# Second-order perturbation theory made rigorous with dressed annihilators: one N–N σ bond and two lone pairs of methylhydrazine with its N3–H9 bond stretched to 1.15 Å

Methylhydrazine (CH₆N₂, SMILES CNN, with its heavy atoms numbered from the left), with its N3–H9 bond stretched from 1.02 to 1.15 Å. Bond lengths in Å: N2–N3 1.42. We keep 6 electrons in 4 localized RHF/def2-SVP orbitals, and freeze the other 20. Filled in the mean field: 1 = σ(N2–N3), 2 = sp(N3), 3 = sp(N2). Empty: 4 = σ*(N2–N3).

H = Σ h_pq E_pq + ½ Σ (pq|rs) (E_pq E_rs − δ_qr E_ps), where E_pq = a†_p↑ a_q↑ + a†_p↓ a_q↓. It is defined by these rounded integrals, in units of 5 millihartree, with h_pq = h_qp and (pq|rs) = (qp|rs) = (rs|pq). Any others are zero.
h11 = −719, h22 = −559, h33 = −555, h44 = −533, h12 = −29, h13 = −28, h14 = −1, h23 = −3, h24 = 24, h34 = −22
(11|11) = 154, (11|22) = 101, (11|33) = 102, (11|44) = 141, (22|22) = 146, (22|33) = 60, (22|44) = 104, (33|33) = 144, (33|44) = 106, (44|44) = 142
(12|12) = 6, (13|13) = 6, (14|14) = 38, (24|24) = 7, (34|34) = 7
(11|12) = 3, (11|13) = 3, (11|24) = −7, (11|34) = 6, (22|12) = 6, (22|13) = 1, (22|14) = −27, (22|24) = −2, (22|34) = 5, (33|13) = 6, (33|14) = 27, (33|23) = −1, (33|24) = −5, (33|34) = 2, (44|12) = 2, (44|13) = 2, (44|14) = 1, (44|24) = −6, (44|34) = 5
(12|13) = 1, (12|14) = −3, (12|24) = −5, (13|14) = 2, (13|34) = 5, (14|24) = −1, (14|34) = −1

Proved bounds are rounded outwards, and the gaps between them come from the printed numbers. Means, estimates and other approximate numbers below are rounded one at a time, so a list of them can miss its exact total in the last digit, and one that shows as zero may just be small.

The aim is to bound the lowest energy E of 6 electrons from below. The plan, which follows Hastings, is to square operators that annihilate the ground state to first order in the repulsion. Write E12 for E_pq with p = 1 and q = 2, n1 = E11, T12 = E12 + E21, a1 = a_1↑ and |A|² = A†A.

## Normal order about the mean field

The mean-field determinant Φ = |2220⟩ has the energy −2194, which is worked out below. Let i and j run over its filled orbitals and a and b over its empty ones, and count holes and excited electrons by x1 = 2 − n1, x2 = 2 − n2, x3 = 2 − n3 and x4 = n4. Then
H = −2194 + F + V + V† + W,
where V = ½ Σ (ia|jb) E_ai E_bj excites two electrons:
V = 19 E41² − E41E42 − E41E43 + 3.5 E42² + 3.5 E43²
W is the rest of the repulsion, written with operators X_pq (p ≤ q) that give zero on Φ: the de-excitations E_ia, the T_ij and T_ab, and δn_p, which is n_p less its value in Φ. It is Σ (pq|rs) X_pq† X_rs, with a factor ½ on each term in which neither X is a de-excitation. That leaves a one-electron operator F. It is the Fock operator, measured from Φ,
171 x1 + 97 x2 + 93 x3 + 117 x4 − 20 T12 − 17 T13 − T14 − 5 T23 + T24
less the self-repulsion that W gives to a single hole or excited electron, which is ½ Σ_k (ik|kj) or ½ Σ_c (ac|cb), summed over the orbitals on its own side:
F = 88 x1 + 21 x2 + 18 x3 + 46 x4 − 15.5 T12 − 12.5 T13 − T14 − 5 T23 + T24

## A trial state

H is small enough to diagonalize numerically, so we use the ground state and its energy to choose a short trial state, allowing up to seven configurations and 26 determinants in all. For an upper bound, mix these configurations, where |↑↓22⟩ means a†_1↑ a†_2↓ a†_3↑ a†_3↓ a†_4↑ a†_4↓ acting on the vacuum, and so on:
φ1 = |2220⟩
φ2 = |0222⟩
φ3 = |2202⟩
φ4 = |2022⟩
φ5 = |↑↓22⟩ − |↓↑22⟩
The determinant |2220⟩ has the energy −2·719 − 2·559 − 2·555 + 154 + 146 + 144 + 4·101 + 4·102 + 4·60 − 2·6 − 2·6 = −2194. By the Slater–Condon rules, the lower triangle of ⟨φi|H + 2194|φj⟩ is
φ1: 0
φ2: 38, 384
φ3: 7, 6, 296
φ4: 7, 6, 0, 314
φ5: 2, −36, 0, −42, 612
Take ψ = 100 φ1 − 10 φ2 − 2 φ3 − 2 φ4 − φ5. Then ⟨ψ|H + 2194|ψ⟩ = −40956 and ⟨ψ|ψ⟩ = 10110, so E ≤ −2194 − 40956/10110 ≤ −2198.05.

For comparison, second-order perturbation theory lowers the energy by Σ (ia|jb)(2 (ia|jb) − (ib|ja))/(ε_a + ε_b − ε_i − ε_j). With the diagonal of the Fock matrix as ε, and one term for each set of orbitals, that is 1444/576 + 2/502 + 2/498 + 49/428 + 49/420 ≈ 2.75. It is an estimate, and not a bound in either direction.

## Dropping the rest of the repulsion

W gives zero on Φ, so dropping it costs nothing at first order. But it has to be nonnegative, and the factor ½, or the rounding of the integrals, can spoil that. Here T12² has the coefficient 3, |E24|² has 7 and each of their cross terms −5, whose square is more than the product. Add a little of some |X|², and pay for that out of F, using |E_ia|² ≤ x_i + x_a, δn_p² ≤ 2 x_p, and T_pq² ≤ 2 x_p + 2 x_q for two filled or two empty orbitals. Where W has some to spare, it can give to F instead, because an integer q has q² ≥ ±q. We tune these amounts numerically for the best bound, together with the weights of the squares in the next section.

Since the δn add up to zero, δn4 can be eliminated, and an exact Cholesky factorization of the coefficients then shows that
W + 1.9 T12² + 1.5 T13² + 0.3 T23² + 0.1|E24|² + 0.2|E34|² − 6.4 δn1² − 1.5 δn2² − 10(δn1 + δn4)² ≥ 0.
Use (δn1 + δn4)² ≥ −x1 + x4. The terms after W are at most 10.4 x1 + 3 x2 + 3.8 x3 − 9.7 x4, which comes out of F.

## Dressing the annihilators

To first order the ground state is (1 − ½ Σ t_iajb E_ai E_bj) Φ, for some amplitudes t. To that order it is annihilated by a_a + θ_a and by a_i† + θ_i, where
θ_a = Σ t_iajb a_i E_bj (summed over i, j, b) and θ_i = −Σ t_iajb a_a† E_bj (summed over a, j, b).
Square each of these with a weight w_p, and add its partner w_p |θ_p†|², and the same for spin down. The squares contain w_p x_p, which comes out of F. Their cross terms add up to exactly V + V† if
t_iajb = (ia|jb)/(w_i + w_a + w_j + w_b).
What remains is the anticommutator w_p (θ†θ + θθ†), in which the partner has cancelled the terms with six fermion operators. To bound it, expand θ = Σ c_m m, where each m is a different product of three operators that create holes or excited electrons. Each m†m + mm† is at most 1. If m and m′ have no factor in common, m† anticommutes with m′. If they share one or two factors, their cross terms are at most ½ |c c′| or |c c′| times the number of holes and excited electrons in the spin orbitals that they don't share.

The constants add up to the second-order formula with w_a in place of ε_a and −w_i in place of ε_i, so the weights should be as large as F allows. Its coefficients of x, after paying for W, are (77.6, 18, 14.2, 55.7). There are as many holes as excited electrons, so a chemical potential can move any amount from one side to the other. Only the sums w_i + w_a matter, and the tightest limit is about w3 + w4 ≤ 69.9. It can be worth exceeding a limit, but then the leftover one-electron operator goes negative, and that is paid for below. To avoid that, some must also be kept back for the cross terms, and a term b T_pq between two filled or two empty orbitals needs the amounts kept back from them to have a product of about b² or more. We alternate between tuning and adjusting what is kept back for the cross terms, and stop after three adjustments. Tuning the weights numerically, together with the changes to W, gives
w1 = 93, w2 = 19, w3 = 28, w4 = 19
The second-order formula then gives 1444/224 + 2/150 + 2/159 + 49/76 + 49/94 ≈ 7.64.
With Σ for the sum over the two spins, and rounding up,
θ1 = −(38/224) a4†E41 + (1/150) a4†E42 + (1/159) a4†E43
93 Σ (θ1†θ1 + θ1θ1†) ≤ 5.37 + 0.21 x1 + 0.11 x2 + 0.11 x3
θ2 = (1/150) a4†E41 − (7/76) a4†E42
19 Σ (θ2†θ2 + θ2θ2†) ≤ 0.33 + 0.02 x1 + 0.02 x2
θ3 = (1/159) a4†E41 − (7/94) a4†E43
28 Σ (θ3†θ3 + θ3θ3†) ≤ 0.32 + 0.02 x1 + 0.02 x3
θ4 = (38/224) a1E41 − (1/150) a1E42 − (1/159) a1E43 − (1/150) a2E41 + (7/76) a2E42 − (1/159) a3E41 + (7/94) a3E43
19 Σ (θ4†θ4 + θ4θ4†) ≤ 1.64 + 0.69 x1 + 0.53 x2 + 0.47 x3

Subtracting all this leaves the one-electron operator
−16.34 x1 − 1.66 x2 − 14.4 x3 + 36.7 x4 − 15.5 T12 − 12.5 T13 − T14 − 5 T23 + T24
It is zero in Φ. Filling the lowest eigenvectors of its matrix, with their eigenvalues bounded in exact arithmetic, shows that it is never below −0.49. Hence
E ≥ −2194 − 5.37 − 0.33 − 0.32 − 1.64 − 0.49 = −2202.15

The lower bound is at most 4.10 below the upper bound. Evaluating each nonnegative part in ψ shows where that slack lies.

| part | slack |
| --- | --- |
| the squares of the dressed operators | 1.76 |
| their partners | 0.07 |
| the bounds on the anticommutators | 0.05 |
| the dropped W, and the bounds on the terms added to it | 1.34 |
| the leftover one-electron operator | 0.88 |

We also tried keeping part of |E14|² back from W and dressing it too, but that raised the bound by only about 0.06, so we stay with the simpler proof. For such a try we roughly estimate each de-excitation's gain, and take up to four, in the order of their orbitals, from those whose estimates are over 8% of the largest.

## Result

So −2202.15 ≤ E ≤ −2198.05 is proved for this Hamiltonian. The window is 4.10 wide (about 20 millihartree), against the 4.05 by which the upper bound lies below the mean-field determinant. Diagonalizing in floating point gives E ≈ −2198.14, which isn't part of the proof.

# The same method for one N–N σ bond and two lone pairs of methylhydrazine with its N3–H9 bond stretched to 1.55 Å

Methylhydrazine (CH₆N₂, SMILES CNN, with its heavy atoms numbered from the left), with its N3–H9 bond stretched from 1.02 to 1.55 Å. Bond lengths in Å: N2–N3 1.42. We keep 6 electrons in 4 localized RHF/def2-SVP orbitals, and freeze the other 20. Filled in the mean field: 1 = σ(N2–N3), 2 = sp(N3), 3 = sp(N2). Empty: 4 = σ*(N2–N3).

H = Σ h_pq E_pq + ½ Σ (pq|rs) (E_pq E_rs − δ_qr E_ps), where E_pq = a†_p↑ a_q↑ + a†_p↓ a_q↓. It is defined by these rounded integrals, in units of 5 millihartree, with h_pq = h_qp and (pq|rs) = (qp|rs) = (rs|pq). Any others are zero.
h11 = −723, h22 = −570, h33 = −556, h44 = −535, h12 = −35, h13 = −28, h14 = 1, h23 = −4, h24 = 26, h34 = −22
(11|11) = 155, (11|22) = 101, (11|33) = 102, (11|44) = 142, (22|22) = 151, (22|33) = 60, (22|44) = 104, (33|33) = 144, (33|44) = 106, (44|44) = 142
(12|12) = 6, (13|13) = 6, (14|14) = 38, (24|24) = 7, (34|34) = 7
(11|12) = 3, (11|13) = 3, (11|24) = −8, (11|34) = 6, (22|12) = 6, (22|13) = 1, (22|14) = −27, (22|24) = −1, (22|34) = 5, (33|12) = 1, (33|13) = 6, (33|14) = 27, (33|23) = −1, (33|24) = −6, (33|34) = 2, (44|12) = 2, (44|13) = 2, (44|14) = 1, (44|24) = −6, (44|34) = 5
(12|13) = 1, (12|14) = −3, (12|24) = −5, (12|34) = 1, (13|14) = 2, (13|24) = −1, (13|34) = 5, (14|24) = −2, (14|34) = −1

The aim is to bound the lowest energy E of 6 electrons from below.

## Normal order about the mean field

The mean-field determinant Φ = |2220⟩ has the energy −2220, which is worked out below. Let i and j run over its filled orbitals and a and b over its empty ones, and count holes and excited electrons by x1 = 2 − n1, x2 = 2 − n2, x3 = 2 − n3 and x4 = n4. Then
H = −2220 + F + V + V† + W,
where V = ½ Σ (ia|jb) E_ai E_bj excites two electrons:
V = 19 E41² − 2 E41E42 − E41E43 + 3.5 E42² + 3.5 E43²
W is the rest of the repulsion, written with operators X_pq (p ≤ q) that give zero on Φ: the de-excitations E_ia, the T_ij and T_ab, and δn_p, which is n_p less its value in Φ. That leaves a one-electron operator F. It is the Fock operator, measured from Φ,
174 x1 + 103 x2 + 94 x3 + 117 x4 − 24 T12 − 17 T13 + T14 − 6 T23
less the self-repulsion that W gives to a single hole or excited electron, which is ½ Σ_k (ik|kj) or ½ Σ_c (ac|cb), summed over the orbitals on its own side:
F = 90.5 x1 + 24.5 x2 + 19 x3 + 46 x4 − 19.5 T12 − 12.5 T13 + T14 − 6 T23

## A trial state

H is small enough to diagonalize numerically, so we use the ground state and its energy to choose a short trial state, allowing up to seven configurations and 26 determinants in all. For an upper bound, mix these configurations, where |↑↓22⟩ means a†_1↑ a†_2↓ a†_3↑ a†_3↓ a†_4↑ a†_4↓ acting on the vacuum, and so on:
φ1 = |2220⟩
φ2 = |0222⟩
φ3 = |2202⟩
φ4 = |2022⟩
φ5 = |↑↓22⟩ − |↓↑22⟩
The determinant |2220⟩ has the energy −2·723 − 2·570 − 2·556 + 155 + 151 + 144 + 4·101 + 4·102 + 4·60 − 2·6 − 2·6 = −2220. By the Slater–Condon rules, the lower triangle of ⟨φi|H + 2220|φj⟩ is
φ1: 0
φ2: 38, 387
φ3: 7, 6, 298
φ4: 7, 6, 0, 331
φ5: 4, −42, 0, −48, 626
Take ψ = 50 φ1 − 5 φ2 − φ3 − φ4 − φ5. Then ⟨ψ|H + 2220|ψ⟩ = −10266 and ⟨ψ|ψ⟩ = 2529, so E ≤ −2220 − 10266/2529 ≤ −2224.05.

For comparison, second-order perturbation theory lowers the energy by Σ (ia|jb)(2 (ia|jb) − (ib|ja))/(ε_a + ε_b − ε_i − ε_j). With the diagonal of the Fock matrix as ε, and one term for each set of orbitals, that is 1444/582 + 8/511 + 2/502 + 49/440 + 49/422 ≈ 2.73.

## Dropping the rest of the repulsion

W gives zero on Φ, so dropping it costs nothing at first order. But it has to be nonnegative, and the factor ½, or the rounding of the integrals, can spoil that. Here T12² has the coefficient 3, |E24|² has 7 and each of their cross terms −5, whose square is more than the product. Add a little of some |X|², and pay for that out of F, using |E_ia|² ≤ x_i + x_a, δn_p² ≤ 2 x_p, and T_pq² ≤ 2 x_p + 2 x_q for two filled or two empty orbitals. Where W has some to spare, it can give to F instead, because an integer q has q² ≥ ±q.

Since the δn add up to zero, δn4 can be eliminated, and an exact Cholesky factorization of the coefficients then shows that
W + 2.2 T12² + 1.6 T13² + 0.4 T23² + 1.6|E24|² + 1.5|E34|² − 3.1 δn1² − 5.9 δn2² − 1.5 δn4² − 4.9(δn1 + δn4)² ≥ 0.
Use (δn1 + δn4)² ≥ −x1 + x4. The terms after W are at most 9.4 x1 + 0.9 x2 + 5.5 x3 − 3.3 x4, which comes out of F.

## Dressing the annihilators

The constants add up to the second-order formula with w_a in place of ε_a and −w_i in place of ε_i, so the weights should be as large as F allows. Its coefficients of x, after paying for W, are (81.1, 23.6, 13.5, 49.3). Only the sums w_i + w_a matter, and the tightest limit is about w3 + w4 ≤ 62.8. It can be worth exceeding a limit, but then the leftover one-electron operator goes negative, and that is paid for below. Tuning the weights numerically, together with the changes to W, gives
w1 = 88, w2 = 19, w3 = 22, w4 = 19
The second-order formula then gives 1444/214 + 8/145 + 2/148 + 49/76 + 49/82 ≈ 8.06.
With Σ for the sum over the two spins, and rounding up,
θ1 = −(38/214) a4†E41 + (2/145) a4†E42 + (1/148) a4†E43
88 Σ (θ1†θ1 + θ1θ1†) ≤ 5.6 + 0.33 x1 + 0.23 x2 + 0.12 x3
θ2 = (2/145) a4†E41 − (7/76) a4†E42
19 Σ (θ2†θ2 + θ2θ2†) ≤ 0.33 + 0.03 x1 + 0.03 x2
θ3 = (1/148) a4†E41 − (7/82) a4†E43
22 Σ (θ3†θ3 + θ3θ3†) ≤ 0.33 + 0.02 x1 + 0.02 x3
θ4 = (38/214) a1E41 − (2/145) a1E42 − (1/148) a1E43 − (2/145) a2E41 + (7/76) a2E42 − (1/148) a3E41 + (7/82) a3E43
19 Σ (θ4†θ4 + θ4θ4†) ≤ 1.82 + 0.85 x1 + 0.66 x2 + 0.57 x3

Subtracting all this leaves the one-electron operator
−8.13 x1 + 3.68 x2 − 9.21 x3 + 30.3 x4 − 19.5 T12 − 12.5 T13 + T14 − 6 T23
It is zero in Φ. Filling the lowest eigenvectors of its matrix, with their eigenvalues bounded in exact arithmetic, shows that it is never below −0.29. Hence
E ≥ −2220 − 5.6 − 0.33 − 0.33 − 1.82 − 0.29 = −2228.37

The lower bound is at most 4.32 below the upper bound.

| part | slack |
| --- | --- |
| the squares of the dressed operators | 2.03 |
| their partners | 0.08 |
| the bounds on the anticommutators | 0.06 |
| the dropped W, and the bounds on the terms added to it | 1.50 |
| the leftover one-electron operator | 0.63 |
| rounding of the total and of the rows above | 0.02 |

We also tried keeping part of |E14|² back from W and dressing it too, but that raised the bound by only about 0.08, so we stay with the simpler proof.

## Result

So −2228.37 ≤ E ≤ −2224.05 is proved for this Hamiltonian. The window is 4.32 wide (about 22 millihartree), against the 4.05 by which the upper bound lies below the mean-field determinant. Diagonalizing in floating point gives E ≈ −2224.14, which isn't part of the proof.

# The same method for one N–N σ bond and two lone pairs of methylhydrazine with its N3–H9 bond stretched to 2.20 Å

Methylhydrazine (CH₆N₂, SMILES CNN, with its heavy atoms numbered from the left), with its N3–H9 bond stretched from 1.02 to 2.20 Å. Bond lengths in Å: N2–N3 1.42. We keep 6 electrons in 4 localized RHF/def2-SVP orbitals, and freeze the other 20. Filled in the mean field: 1 = σ(N2–N3), 2 = sp(N3), 3 = sp(N2). Empty: 4 = σ*(N2–N3).

H = Σ h_pq E_pq + ½ Σ (pq|rs) (E_pq E_rs − δ_qr E_ps), where E_pq = a†_p↑ a_q↑ + a†_p↓ a_q↓. It is defined by these rounded integrals, in units of 5 millihartree, with h_pq = h_qp and (pq|rs) = (qp|rs) = (rs|pq). Any others are zero.
h11 = −727, h22 = −586, h33 = −558, h44 = −540, h12 = −38, h13 = −28, h14 = 3, h23 = −6, h24 = 28, h34 = −23
(11|11) = 155, (11|22) = 101, (11|33) = 101, (11|44) = 142, (22|22) = 156, (22|33) = 60, (22|44) = 104, (33|33) = 141, (33|44) = 106, (44|44) = 142
(12|12) = 5, (13|13) = 6, (14|14) = 38, (24|24) = 7, (34|34) = 7
(11|12) = 4, (11|13) = 3, (11|14) = −1, (11|23) = 1, (11|24) = −9, (11|34) = 7, (22|12) = 5, (22|13) = 1, (22|14) = −28, (22|23) = −1, (22|34) = 5, (33|12) = 1, (33|13) = 6, (33|14) = 26, (33|23) = −1, (33|24) = −7, (33|34) = 2, (44|12) = 2, (44|13) = 2, (44|14) = 1, (44|24) = −7, (44|34) = 5
(12|13) = 1, (12|14) = −3, (12|24) = −5, (12|34) = 1, (13|14) = 2, (13|24) = −1, (13|34) = 5, (14|24) = −2, (14|34) = −1

The aim is to bound the lowest energy E of 6 electrons from below.

## Normal order about the mean field

The mean-field determinant Φ = |2220⟩ has the energy −2264, which is worked out below. Let i and j run over its filled orbitals and a and b over its empty ones, and count holes and excited electrons by x1 = 2 − n1, x2 = 2 − n2, x3 = 2 − n3 and x4 = n4. Then
H = −2264 + F + V + V† + W,
where V = ½ Σ (ia|jb) E_ai E_bj excites two electrons:
V = 19 E41² − 2 E41E42 − E41E43 + 3.5 E42² + 3.5 E43²
W is the rest of the repulsion, written with operators X_pq (p ≤ q) that give zero on Φ: the de-excitations E_ia, the T_ij and T_ab, and δn_p, which is n_p less its value in Φ. That leaves a one-electron operator F. It is the Fock operator, measured from Φ,
179 x1 + 113 x2 + 101 x3 + 112 x4 − 27 T12 − 17 T13 − 2 T14 − 7 T23 − T24 + T34
less the self-repulsion that W gives to a single hole or excited electron, which is ½ Σ_k (ik|kj) or ½ Σ_c (ac|cb), summed over the orbitals on its own side:
F = 96 x1 + 32.5 x2 + 27.5 x3 + 41 x4 − 22.5 T12 − 12.5 T13 − 2 T14 − 7.5 T23 − T24 + T34

## A trial state

H is small enough to diagonalize numerically, so we use the ground state and its energy to choose a short trial state, allowing up to seven configurations and 26 determinants in all. For an upper bound, mix these configurations, where |↑↓22⟩ means a†_1↑ a†_2↓ a†_3↑ a†_3↓ a†_4↑ a†_4↓ acting on the vacuum, and so on:
φ1 = |2220⟩
φ2 = |0222⟩
φ3 = |2202⟩
φ4 = |↑↓22⟩ − |↓↑22⟩
φ5 = |2022⟩
φ6 = |↑2↓2⟩ − |↓2↑2⟩
The determinant |2220⟩ has the energy −2·727 − 2·586 − 2·558 + 155 + 156 + 141 + 4·101 + 4·101 + 4·60 − 2·5 − 2·6 = −2264. By the Slater–Condon rules, the lower triangle of ⟨φi|H + 2264|φj⟩ is
φ1: 0
φ2: 38, 387
φ3: 7, 6, 299
φ4: 4, −50, 0, 634
φ5: 7, 5, 0, −52, 346
φ6: 2, −30, −36, 18, 0, 604
Take ψ = 100 φ1 − 10 φ2 − 2 φ3 − 2 φ4 − 2 φ5 − φ6. Then ⟨ψ|H + 2264|ψ⟩ = −41828 and ⟨ψ|ψ⟩ = 10118, so E ≤ −2264 − 41828/10118 ≤ −2268.13.

For comparison, second-order perturbation theory lowers the energy by Σ (ia|jb)(2 (ia|jb) − (ib|ja))/(ε_a + ε_b − ε_i − ε_j). With the diagonal of the Fock matrix as ε, and one term for each set of orbitals, that is 1444/582 + 8/516 + 2/504 + 49/450 + 49/426 ≈ 2.72.

## Dropping the rest of the repulsion

W gives zero on Φ, so dropping it costs nothing at first order. But it has to be nonnegative, and the factor ½, or the rounding of the integrals, can spoil that. Here T12² has the coefficient 2.5, |E24|² has 7 and each of their cross terms −5, whose square is more than the product. Add a little of some |X|², and pay for that out of F, using |E_ia|² ≤ x_i + x_a, δn_p² ≤ 2 x_p, and T_pq² ≤ 2 x_p + 2 x_q for two filled or two empty orbitals. Where W has some to spare, it can give to F instead, because an integer q has q² ≥ ±q.

Since the δn add up to zero, δn4 can be eliminated, and an exact Cholesky factorization of the coefficients then shows that
W + 2.4 T12² + 1.5 T13² + 0.6 T23² + 2.1|E24|² + 1.8|E34|² − 1.4 δn1² − 3.4 δn2² − 1.8 δn3² − 2.3 δn4² − 2.4(δn1 + δn4)² ≥ 0.
Use (δn1 + δn4)² ≥ −x1 + x4. The terms after W are at most 8.8 x1 + 4.7 x2 + 4.2 x3 − 0.8 x4, which comes out of F.

## Dressing the annihilators

The constants add up to the second-order formula with w_a in place of ε_a and −w_i in place of ε_i, so the weights should be as large as F allows. Its coefficients of x, after paying for W, are (87.2, 27.8, 23.3, 41.8). Only the sums w_i + w_a matter, and the tightest limit is about w3 + w4 ≤ 65.1. It can be worth exceeding a limit, but then the leftover one-electron operator goes negative, and that is paid for below. Tuning the weights numerically, together with the changes to W, gives
w1 = 82, w2 = 21, w3 = 18, w4 = 18
The second-order formula then gives 1444/200 + 8/139 + 2/136 + 49/78 + 49/72 ≈ 8.60.
With Σ for the sum over the two spins, and rounding up,
θ1 = −(38/200) a4†E41 + (2/139) a4†E42 + (1/136) a4†E43
82 Σ (θ1†θ1 + θ1θ1†) ≤ 5.97 + 0.34 x1 + 0.24 x2 + 0.13 x3
θ2 = (2/139) a4†E41 − (7/78) a4†E42
21 Σ (θ2†θ2 + θ2θ2†) ≤ 0.35 + 0.03 x1 + 0.03 x2
θ3 = (1/136) a4†E41 − (7/72) a4†E43
18 Σ (θ3†θ3 + θ3θ3†) ≤ 0.35 + 0.02 x1 + 0.02 x3
θ4 = (38/200) a1E41 − (2/139) a1E42 − (1/136) a1E43 − (2/139) a2E41 + (7/78) a2E42 − (1/136) a3E41 + (7/72) a3E43
18 Σ (θ4†θ4 + θ4θ4†) ≤ 1.95 + 0.91 x1 + 0.67 x2 + 0.64 x3

Subtracting all this leaves the one-electron operator
3.9 x1 + 5.86 x2 + 4.51 x3 + 23.8 x4 − 22.5 T12 − 12.5 T13 − 2 T14 − 7.5 T23 − T24 + T34
It is zero in Φ. Filling the lowest eigenvectors of its matrix, with their eigenvalues bounded in exact arithmetic, shows that it is never below −0.71. Hence
E ≥ −2264 − 5.97 − 0.35 − 0.35 − 1.95 − 0.71 = −2273.33

The lower bound is at most 5.20 below the upper bound.

| part | slack |
| --- | --- |
| the squares of the dressed operators | 2.41 |
| their partners | 0.08 |
| the bounds on the anticommutators | 0.06 |
| the dropped W, and the bounds on the terms added to it | 1.54 |
| the leftover one-electron operator | 1.09 |
| rounding of the total and of the rows above | 0.02 |

We also tried keeping part of |E14|² back from W and dressing it too, but that raised the bound by only about 0.1, so we stay with the simpler proof.

## Result

So −2273.33 ≤ E ≤ −2268.13 is proved for this Hamiltonian. The window is 5.20 wide (about 26 millihartree), against the 4.13 by which the upper bound lies below the mean-field determinant. Diagonalizing in floating point gives E ≈ −2268.20, which isn't part of the proof.